Choosing operators to bound an observable: one S–O σ bond and one lone pair of sulfur trioxide

Sulfur trioxide (O₃S, SMILES O=S(=O)=O, with its heavy atoms numbered from the left). Bond lengths in Å: S–O3 1.42. We keep 4 electrons in 5 localized RHF/6-31G* orbitals, and freeze the other 36. Filled in the mean field: 1 = σ(S–O3), 2 = p(O3). Empty: 3 = σ*(S–O3), 4 = outer p(O3), 5 = outer σ(S–O3). Outer orbitals lie beyond the valence shells.

Let a_p and b_p remove an up and a down electron from orbital p, and E_pq = a_p†a_q + b_p†b_q. Then H = Σ h_pq E_pq + ½ Σ (pq|rs) (E_pq E_rs − δ_qr E_ps) is defined by these rounded integrals, with h_pq = h_qp and (pq|rs) = (qp|rs) = (rs|pq). Any others are set to zero. That can drop small repulsion integrals, apart from their mean field, which we add to h. With that and the rounding, this H is only a model of the active space. Energies are in millihartree.
h11 = −3357, h22 = −2556, h33 = −1722, h44 = −875, h55 = −571, h13 = 353, h15 = 239, h24 = 423, h35 = −326
(11|11) = 845, (11|22) = 645, (11|33) = 640, (11|44) = 530, (11|55) = 556, (22|22) = 719, (22|33) = 536, (22|44) = 601, (22|55) = 537, (33|33) = 549, (33|44) = 467, (33|55) = 477, (44|44) = 542, (44|55) = 470, (55|55) = 475
(12|12) = 69, (13|13) = 140, (14|14) = 17, (15|15) = 64, (23|23) = 28, (24|24) = 130, (25|25) = 35, (34|34) = 28, (35|35) = 97, (45|45) = 19
(11|13) = −95, (11|15) = −90, (11|24) = −134, (11|35) = 194, (22|13) = −140, (22|15) = −63, (22|24) = −171, (22|35) = 142, (33|13) = −67, (33|15) = −73, (33|24) = −112, (33|35) = 130, (44|13) = −112, (44|15) = −56, (44|24) = −132, (44|35) = 110, (55|13) = −101, (55|15) = −62, (55|24) = −96, (55|35) = 110
(12|14) = −16, (12|23) = −22, (12|25) = 23, (12|34) = 37, (12|45) = 26, (13|15) = 75, (13|24) = 87, (13|35) = −75, (14|23) = 20, (14|25) = 6, (14|34) = −14, (14|45) = −5, (15|24) = 58, (15|35) = −60, (23|25) = 3, (23|34) = −16, (23|45) = −8, (24|35) = −70, (25|34) = 8, (25|45) = 8, (34|45) = 15

E₀ is the lowest energy of this finite-basis H for 4 electrons with total spin 0. ⟨H⟩ is linear in the moments γ_pq = ⟨E_pq⟩ and Γ(pq|rs) = ⟨E_pq E_rs⟩ − δ_qr γ_ps, the spin-free one- and two-electron reduced density matrices (RDMs). As H is real, we can take the state to be real, with γ_pq = γ_qp and Γ(pq|rs) = Γ(rs|pq) = Γ(qp|sr). Minimizing ⟨H⟩ over all values of the moments that meet a chosen set of necessary conditions is a semidefinite program, and gives a lower bound (the variational 2-RDM method, or bootstrap).

Our operators are the excitations E_pq, the triplet excitations M_pq = √6 b_p†a_q, the singlet pairs S_pq = b_q a_p + b_p a_q, the triplet pairs T_pq = √6 a_q a_p, the hole pairs S† and T†, and c_p = √2 a_p and c†. The square roots only clear fractions. Averaging a state over all directions of its spin leaves γ and Γ unchanged, so we always do so, for trial states too. Then γ and Γ determine the averages of our operators' products. Normal ordering gives
⟨M_pq†M_rs⟩ = 3δ_pr γ_qs − Γ(qp|rs) − 2Γ(qs|rp)
⟨S_pq†S_rs⟩ = Γ(pr|qs) + Γ(ps|qr)
⟨T_pq†T_rs⟩ = Γ(pr|qs) − Γ(ps|qr)
For holes, add 2δ_pq w_rs + 2δ_rs w_pq − δ_ps w_rq − δ_rq w_ps to each Γ(pq|rs), where w = δ − γ.

The N-representability conditions that we impose are:
- Sum rules, two for the number of electrons and one for the total spin: Σ γ_pp = 4, Σ_r Γ(pq|rr) = 3γ_pq and Σ_r Γ(pr|rq) = 0.
- Box bounds: 0 ≤ γ_pp ≤ 2, 0 ≤ Γ(pp|qq) ≤ 4, and any other γ is within ±1 and Γ within ±2.
- ⟨A†A⟩ ≥ 0 for each single operator A above.
- The square O†O has ⟨O†O⟩ ≥ 0 for every real combination O of the operators in a chosen basis, so that their moment matrix ⟨A†B⟩ is positive semidefinite. It has a block for each type of operator, and the constant 1 counts as type E. Complete blocks give the P (S, T), Q (S†, T†) and G (E, M) conditions.

This H is small enough to diagonalize, so we do that first. To make a trial state, we take the main kets of the exact lowest state, and optimize and round their amplitudes. This trial state, which we don't normalize, gives an upper bound. In its kets, pq creates the singlet pair a_p†b_q† + a_q†b_p†, and pp creates a_p†b_p†.
ψ = 500|11 22⟩ − 25|22 33⟩ − 21|11 44⟩ − 9|11 33⟩ − 9|13 24⟩ − 9|22 35⟩ − 6|15 24⟩ − 6|22 55⟩ − 5|11 55⟩ + 4|12 34⟩ − 2|15 22⟩ − 2|22 44⟩ + 2|33 44⟩
Its energy is U ≈ −7846.957, and its correlation energy, counted from its first ket, is 27. The orbitals hold 1.99, 1.99, 0.01, 0.01 and 0.00 electrons. By the gap we mean U minus the lower bound, and by a gain or loss a rise or fall of the lower bound. We also solve with complete blocks beforehand, and use that bound and E₀ to judge our progress and decide when to stop.

We want to bound X = Γ(13|13) in the lowest state with this number and spin. It is twice the amplitude for moving a pair between orbitals 1 and 3, and is −0.100 in ψ. That lowest state has ⟨H⟩ ≤ U, so we add that to the conditions, and find the least and the greatest X that they allow. We start from 46 operators, and drop 15 that add little to the energy's bound. That gives this basis:
Block E: all but E44 and E55
Block T: all but T12, T35 and T45

We first find the interval that complete blocks allow, so that we can stop if ours gets nearly as narrow. At each step we look for single operators or groups of up to three that would rule out the solution at either end, and shortlist them by cheap estimates that use ψ. We try each candidate by solving for both ends again, and keep the one that narrows the interval most per operator. Those that we show or work through are picked afterwards: the winner, the best for each end and for the energy, and a sample that favours the better ones. We give each with the lowest eigenvalue that its block would have at each end's solution, and with what it would gain for the energy's own lower bound. The ends are rounded outwards, and their rises and falls follow from the rounded ends. Choices are made before rounding, and ties or very near ties are broken arbitrarily. Gains, losses and computed bounds follow from the rounded gaps, so a very small gain or loss shows as zero. Moments, matrix entries, weights and other diagnostics are each rounded from unrounded values, so they can disagree in the last digits, or show as zero when small. Numbers are computed in floating point unless they are called proved. Proved bounds are also rounded outwards, and the proof rounds U up. By the minimizer we mean the optimal moments, taken near their analytic centre if they aren't unique.

Step 1. Now −0.458 ≤ X ≤ 0.081, and the gap is 23.75. We try 13 candidates, and show 9.
The solution with the greatest X has Γ(24|24) = −0.167 (−0.08 in ψ; coefficient 130 in ⟨H⟩, counting every term with this moment), Γ(22|44) = 0.011 (0.003 in ψ), γ22 = 1.99, γ44 = 0.011 and Γ(24|42) = 0.011. For O = M24 − 0.1 M42,
⟨O†O⟩ = [3γ44 − 2Γ(22|44) − Γ(24|42)] + 0.01[3γ22 − 2Γ(22|44) − Γ(24|42)] + 0.6Γ(24|24) = 0.000 + 0.059 − 0.100 = −0.041, against 0.020 in ψ.
add | eigenvalue at the least X | at the greatest | rise of the least X | fall of the greatest | gain for the energy
E44 | −0.020 | −0.0052 | 0.005 | 0.001 | 0.19
M13, M31 | −0.32 | −0.0071 | 0.187 | 0.004 | 5.10
M24, M31, M42 | −0.074 | −0.050 | 0.038 | 0.034 | 5.71
M24, M42 | −0.064 | −0.042 | 0.032 | 0.028 | 4.89
S11, S33 | −0.21 | −0.0066 | 0.146 | 0.003 | 4.12
S11†, S33† | −0.21 | −0.0066 | 0.176 | 0.005 | 5.26
S11†, S35† | −0.0065 | −0.022 | 0.004 | 0.016 | 1.33
T35 | −0.0052 | −0.0053 | 0.000 | 0.000 | 0.05
T45 | −0.020 | −0.0017 | 0.004 | 0.000 | 0.17
We keep M13 and M31.

Step 2. Now −0.271 ≤ X ≤ 0.077, and the gap is 18.65. We try 21 candidates, and show 6.
The solution with the greatest X has Γ(13|13) = 0.08 (−0.10 in ψ; coefficient 140 in ⟨H⟩) and Γ(11|33) = 0.010 (0.003 in ψ). For A = M13, B = M22 and C = M31,
⟨A†A⟩ = 3γ33 − 2Γ(11|33) − Γ(13|31) = 0.00883
⟨A†B⟩ = −2Γ(12|23) − Γ(13|22) = −0.0035, ⟨B†B⟩ = 3γ22 − 3Γ(22|22) = 0.048
⟨A†C⟩ = −3Γ(13|13) = −0.2290, ⟨B†C⟩ = −2Γ(12|23) − Γ(13|22) = −0.004, ⟨C†C⟩ = 3γ11 − 2Γ(11|33) − Γ(13|31) = 5.94
So O = A + 0.1B + 0.04C has ⟨O†O⟩ = −0.00024, against 0.051 in ψ.
add | at the least | at the greatest | rise | fall | energy
M15, M24, M42 | −0.13 | −0.071 | 0.059 | 0.061 | 11.55
M22 | −0.000008 | −0.00028 | 0.000 | 0.000 | 0.03
M24, M42 | −0.11 | −0.054 | 0.038 | 0.035 | 7.59
M51 | −0.0081 | −0.017 | 0.005 | 0.011 | 1.45
S22†, S33†, S44† | −0.063 | −0.048 | 0.016 | 0.016 | 2.99
T35 | −0.0051 | −0.0058 | 0.000 | 0.001 | 0.10
We keep M15, M24 and M42.

Step 3. Now −0.212 ≤ X ≤ 0.016, and the gap is 7.10. We try 19 candidates, and show 6.
The solution with the least X has Γ(25|52) = 0.0004 (−0.0012 in ψ; coefficient 35 in ⟨H⟩) and Γ(15|42) = 0.0052 (0.0041 in ψ; coefficient 116 in ⟨H⟩). For A = T25, B = T14, C = T34 and D = T12,
⟨A†A⟩ = Γ(22|55) − Γ(25|52) = 0.00482
⟨A†B⟩ = Γ(12|45) − Γ(15|42) = −0.00875, ⟨B†B⟩ = Γ(11|44) − Γ(14|41) = 0.0167
⟨A†C⟩ = Γ(23|54) − Γ(24|53) = −0.0011, ⟨B†C⟩ = Γ(13|44) − Γ(14|43) = 0.0027, ⟨C†C⟩ = Γ(33|44) − Γ(34|43) = 0.006
⟨A†D⟩ = Γ(12|25) − Γ(15|22) = 0.043, ⟨B†D⟩ = Γ(11|24) − Γ(12|41) = 0.030, ⟨C†D⟩ = Γ(13|24) − Γ(14|23) = −0.09, ⟨D†D⟩ = Γ(11|22) − Γ(12|21) = 5.89
So O = A + 0.6B − 0.2C − 0.01D has ⟨O†O⟩ = −0.00063, against 0.0012 in ψ.
add | at the least | at the greatest | rise | fall | energy
E55 | −0.0075 | −0.0052 | 0.005 | 0.012 | 0.95
M23, M32, M41 | −0.044 | −0.034 | 0.006 | 0.011 | 0.98
M51 | −0.014 | −0.015 | 0.008 | 0.015 | 1.39
M53 | −0.000070 | −0.000025 | 0.000 | 0.000 | 0.01
T12 | −0.00070 | −0.00090 | 0.000 | 0.001 | 0.06
T35 | −0.0019 | −0.0014 | 0.000 | 0.001 | 0.08
We keep M51, which moves an electron from σ(S–O3) to outer σ(S–O3) and flips its spin.

Step 4. Now −0.204 ≤ X ≤ 0.001, and the gap is 5.71. We try 18 candidates, and show 10.
The solution with the least X has Γ(23|23) = −0.17 (−0.04 in ψ; coefficient 28 in ⟨H⟩) and Γ(22|33) = 0.047 (0.013 in ψ). For A = M23, B = M32 and C = M41,
⟨A†A⟩ = 3γ33 − 2Γ(22|33) − Γ(23|32) = 0
⟨A†B⟩ = −3Γ(23|23) = 0.50, ⟨B†B⟩ = 3γ22 − 2Γ(22|33) − Γ(23|32) = 5.88
⟨A†C⟩ = −2Γ(13|24) − Γ(14|23) = 0.15, ⟨B†C⟩ = −2Γ(12|34) − Γ(14|32) = 0.00, ⟨C†C⟩ = 3γ11 − 2Γ(11|44) − Γ(14|41) = 5.90
So O = A − 0.1B − 0.03C has ⟨O†O⟩ = −0.045, against 0.040 in ψ.
add | at the least | at the greatest | rise | fall | energy
E55 | −0.0088 | −0.0048 | 0.005 | 0.013 | 0.89
E44 | −0.0085 | −0.0052 | 0.005 | 0.013 | 0.89
M11 | −0.00091 | −0.000039 | 0.000 | 0.000 | 0.01
M14, M32 | −0.0039 | −0.0077 | 0.001 | 0.006 | 0.21
M23, M32 | −0.043 | −0.031 | 0.005 | 0.008 | 0.71
M23, M32, M41 | −0.047 | −0.038 | 0.006 | 0.012 | 0.89
M44 | −0.0044 | −0.0012 | 0.001 | 0.000 | 0.05
S22†, S33†, S44† | −0.032 | −0.027 | 0.008 | 0.013 | 1.06
T12 | −0.0010 | −0.00094 | 0.001 | 0.001 | 0.08
T35 | −0.0031 | −0.0021 | 0.001 | 0.001 | 0.09
We keep E55, which counts the electrons in outer σ(S–O3).

Step 5. Now −0.199 ≤ X ≤ −0.012, and the gap is 4.82. We try 16 candidates, and show 6.
The solution with the least X has Γ(23|23) = −0.16 (−0.04 in ψ; coefficient 28 in ⟨H⟩) and Γ(22|22) = 1.978 (1.990 in ψ). For A = S22†, B = S33† and C = S44†,
⟨A†A⟩ = 4 − 4γ22 + 2Γ(22|22) = 0.008
⟨A†B⟩ = 2Γ(23|23) = −0.32, ⟨B†B⟩ = 4 − 4γ33 + 2Γ(33|33) = 3.93
⟨A†C⟩ = 2Γ(24|24) = −0.21, ⟨B†C⟩ = 2Γ(34|34) = 0.00, ⟨C†C⟩ = 4 − 4γ44 + 2Γ(44|44) = 3.98
So O = A + 0.1B + 0.05C has ⟨O†O⟩ = −0.028, against 0.027 in ψ.
add | at the least | at the greatest | rise | fall | energy
M23, M32, M41 | −0.044 | −0.036 | 0.005 | 0.012 | 0.65
M33 | −0.00062 | −0.00015 | 0.000 | 0.000 | 0.01
S22†, S33†, S44† | −0.030 | −0.022 | 0.007 | 0.011 | 0.94
S11, S22, S33 | −0.033 | −0.019 | 0.010 | 0.008 | 1.14
T12 | −0.00037 | −0.00018 | 0.001 | 0.000 | 0.02
T35 | −0.00021 | −0.000010 | 0.000 | 0.000 | 0.01
We keep S22†, S33† and S44†.

Step 6. Now −0.192 ≤ X ≤ −0.023, and the gap is 3.88. We try 21 candidates, and show 8.
The solution with the greatest X has Γ(14|14) = −0.06 (−0.01 in ψ; coefficient 17 in ⟨H⟩) and Γ(25|25) = −0.07 (−0.02 in ψ; coefficient 35 in ⟨H⟩). For A = S22†, B = S11†, C = S44† and D = S55†,
⟨A†A⟩ = 4 − 4γ22 + 2Γ(22|22) = 0.0133
⟨A†B⟩ = 2Γ(12|12) = 0.0015, ⟨B†B⟩ = 4 − 4γ11 + 2Γ(11|11) = 0.0073
⟨A†C⟩ = 2Γ(24|24) = −0.172, ⟨B†C⟩ = 2Γ(14|14) = −0.110, ⟨C†C⟩ = 4 − 4γ44 + 2Γ(44|44) = 3.97
⟨A†D⟩ = 2Γ(25|25) = −0.136, ⟨B†D⟩ = 2Γ(15|15) = −0.070, ⟨C†D⟩ = 2Γ(45|45) = 0.00, ⟨D†D⟩ = 4 − 4γ55 + 2Γ(55|55) = 3.99
So O = A + 0.8B + 0.07C + 0.05D has ⟨O†O⟩ = −0.0058, against 0.021 in ψ.
add | at the least | at the greatest | rise | fall | energy
M11 | −0.0012 | −0.00014 | 0.000 | 0.000 | 0.01
M55 | −0.000069 | −0.000073 | 0.000 | 0.000 | 0.02
S22, S44, S55 | −0.017 | −0.0089 | 0.011 | 0.005 | 0.86
S11† | −0.027 | −0.0035 | 0.012 | 0.002 | 0.59
S11†, S55† | −0.038 | −0.0093 | 0.021 | 0.009 | 1.30
S15† | −0.00024 | −0.000021 | 0.000 | 0.000 | 0.01
S55† | −0.0072 | −0.0046 | 0.004 | 0.005 | 0.40
T35 | −0.00010 | −0.000012 | 0.000 | 0.000 | 0.01
We keep S11† and S55†.

Step 7. Now −0.1705 ≤ X ≤ −0.0328, and the gap is 2.579. We try 20 candidates, and show 9.
The solution with the greatest X has Γ(45|45) = −0.0012 (0.0009 in ψ; coefficient 19 in ⟨H⟩), Γ(25|25) = −0.053 (−0.020 in ψ; coefficient 35 in ⟨H⟩), Γ(44|44) = 0.0004 (0.0036 in ψ), Γ(22|22) = 1.99, Γ(24|24) = −0.08 and Γ(55|55) = 0.000. For O = S44 + 0.8 S55 + 0.06 S22,
⟨O†O⟩ = 2Γ(44|44) + 1.28Γ(55|55) + 0.0072Γ(22|22) + 3.2Γ(45|45) + 0.24Γ(24|24) + 0.192Γ(25|25) = 0.0008 + 0.0000 + 0.0143 − 0.0038 − 0.0192 − 0.0102 = −0.0181, against 0.0011 in ψ.
add | at the least | at the greatest | rise | fall | energy
M11 | −0.000092 | −0.00011 | 0.0000 | 0.0002 | 0.010
M14, M32 | −0.0046 | −0.0071 | 0.0010 | 0.0032 | 0.035
M14, M32, M41 | −0.0056 | −0.010 | 0.0013 | 0.0048 | 0.068
M55 | −0.000060 | −0.000091 | 0.0001 | 0.0002 | 0.021
S22, S33, S44 | −0.013 | −0.012 | 0.0062 | 0.0060 | 0.570
S22, S44, S55 | −0.012 | −0.012 | 0.0075 | 0.0062 | 0.619
T12 | −0.0012 | −0.0012 | 0.0006 | 0.0003 | 0.026
T35 | −0.00028 | −0.00014 | 0.0001 | 0.0001 | 0.014
T45 | −0.0013 | −0.00091 | 0.0005 | 0.0006 | 0.096
We keep S22, S44 and S55.

Step 8. Now −0.1630 ≤ X ≤ −0.0390, and the gap is 1.960. We try 23 candidates, and show 6.
The solution with the least X has Γ(13|13) = −0.163 (−0.10 in ψ; coefficient 140 in ⟨H⟩), Γ(34|34) = −0.0031 (0.002 in ψ; coefficient 28 in ⟨H⟩), Γ(11|11) = 1.98, Γ(14|14) = −0.022, Γ(33|33) = 0.0133 and Γ(44|44) = 0.005. For O = S33 + 0.6 S44 + 0.1 S11,
⟨O†O⟩ = 2Γ(33|33) + 0.72Γ(44|44) + 0.02Γ(11|11) + 2.4Γ(34|34) + 0.4Γ(13|13) + 0.24Γ(14|14) = 0.0266 + 0.0036 + 0.0396 − 0.0074 − 0.0652 − 0.0053 = −0.0081, against 0.016 in ψ.
add | at the least | at the greatest | rise | fall | energy
M14, M32, M41 | −0.0046 | −0.010 | 0.0010 | 0.0029 | 0.046
S11, S33 | −0.018 | −0.010 | 0.0157 | 0.0086 | 0.733
S35 | −0.0024 | −0.0015 | 0.0023 | 0.0017 | 0.121
S13† | −0.00094 | −0.000015 | 0.0002 | 0.0000 | 0.001
S35† | −0.0021 | −0.0025 | 0.0029 | 0.0019 | 0.147
T35 | −0.000002 | −0.000070 | 0.0000 | 0.0001 | 0.003
We keep S11 and S33.

We have added 17 operators. We stop here to keep the program small. A greedy search for the energy's bound, in which we allow larger groups, would have added E44, M13, M15, M24, M31, M42, M51, S11, S22, S33, S35, S44, S55, S11†, S22†, S33† and S44† instead.
basis | least X | greatest X | energy's gap
chosen for X | −0.148 | −0.047 | 1.227
chosen for the energy | −0.147 | −0.048 | 1.204
complete | −0.131 | −0.070 | 0.514

For a proof, we bound H + fX from below with our basis, where 1/|f| is about the multiplier of the energy condition at each end. The certificates, rounded to rational numbers and verified in exact arithmetic, prove that in every state with this number and spin:
⟨H⟩ + 55X ≥ −7855.06, so ⟨H⟩ ≤ −7846.95 gives X ≥ −0.148.
⟨H⟩ − 44X ≥ −7844.87, so ⟨H⟩ ≤ −7846.95 gives X ≤ −0.047.
So we have proved −0.148 ≤ X ≤ −0.047 in the lowest state of this H with this number and spin. The exact state from our earlier diagonalization has X ≈ −0.098.